A particle in a convex hexagon

The vertices are A(0, 0), B(6, 0), C(7, 2), D(7, 4), E(3, 5) and F(1, 5). Bound the lowest eigenvalue λ of the continuum −∇² with hard walls.

Bounds are rounded outwards (lower ones down, upper ones up), and mean energies are rounded up. Gaps and errors come from the printed bounds.

Each side has a linear function d that vanishes on it, and a point's distance from it is d/|∇d|.

side | function | length | value at (7/2, 5/2) | length/distance
AB | d₁ = y | 6 | 5/2 | 12/5
BC | d₂ = y + 12 − 2x | √5 | 15/2 | 2/3
CD | d₃ = 7 − x | 2 | 7/2 | 4/7
DE | d₄ = 23 − x − 4y | √17 | 19/2 | 34/19
EF | d₅ = 5 − y | 2 | 5/2 | 4/5
FA | d₆ = 5x − y | √26 | 15 | 26/15

The area is S = 29.5, the perimeter P = 21.458, and the last column adds up to Q = 7.9609. As 21d₁ + 5d₄ + d₆ = 115, the inradius is R ≤ 115/(21 + 5√17 + √26) ≤ 2.462. With j = 2.4048255… the first zero of J₀, the classical inequalities for convex regions give:

name | inequality | bound
Hersch | λ ≥ (π/2R)² | 0.4070
Makai | λ ≥ (πP/4S)² | 0.3263
Faber–Krahn | λ ≥ πj²/S | 0.6158
Pólya–Szegő | λ ≤ j²Q/2S | 0.7804
Pólya | λ ≤ (πP/2S)² | 1.306

Next, |∇ψ|² = (∂yψ)² + (∂xψ)². The longest chords in these directions are 5×(0, 1) (between F and (1, 0)) and (33/5)×(1, 0) (between C and (2/5, 2)). On a chord t×v, the squared derivative along v costs at least π²/t², so λ ≥ π²(1/25 + 25/1089) ≥ 0.6213.

Barta's bound is the infimum of −∇²φ/φ for a positive φ. With φ = d₁^0.9 d₂^0.2 d₃^0.8 d₄^0.8 d₅^0.2 d₆^0.9 that ratio is

0.09/d₁² + 0.8/d₂² + 0.16/d₃² + 2.72/d₄² + 0.16/d₅² + 2.34/d₆² − 0.36/(d₁d₂) + 5.76/(d₁d₄) + 0.36/(d₁d₅) + 1.62/(d₁d₆) − 0.64/(d₂d₃) + 0.64/(d₂d₄) + 0.08/(d₂d₅) + 3.96/(d₂d₆) − 1.28/(d₃d₄) + 7.2/(d₃d₆) − 1.28/(d₄d₅) + 1.44/(d₄d₆) − 0.36/(d₅d₆).

Exact Bernstein coefficients on 16 triangles show it to be at least 0.496. At (3.9, 2.6), where d = (2.6, 6.8, 3.1, 8.7, 2.4, 16.9), it is 0.4974. This bound is below Faber–Krahn's.

Crouzeix–Raviart elements prove λ₂ ≥ 1.42, so Temple's bound is mean − variance/(1.42 − mean). The trial states are d₁d₂d₃d₄d₅d₆ times a polynomial. The mean energy and variance below belong to the polynomial that is best for Temple, and Rayleigh's upper bound has its own.

degree | terms | mean | variance | Temple | Rayleigh | gap/Rayleigh | time
0 | 1 | 0.9410 | 0.520 | no bound | 0.9410 | – | 6 ms
1 | 3 | 0.7644 | 0.18233 | 0.4862 | 0.7440 | 35% | 8 ms
2 | 6 | 0.8150 | 0.18837 | 0.5036 | 0.7151 | 30% | 10 ms
4 | 15 | 0.8248 | 0.1803 | 0.5218 | 0.6957 | 25% | 20 ms
6 | 28 | 0.7952 | 0.1594 | 0.5400 | 0.6902 | 22% | 30 ms
8 | 45 | 0.76945 | 0.1377 | 0.5577 | 0.6884 | 19% | 40 ms

Lehmann–Goerisch with 796 quintic finite-element functions gives 0.6868732 ≤ λ ≤ 0.6868734. Measured from the latter, Temple's error at degree 8 is about 85 times Rayleigh's. At E, with 166.0°, ψ grows as r^1.08, but these polynomials as r².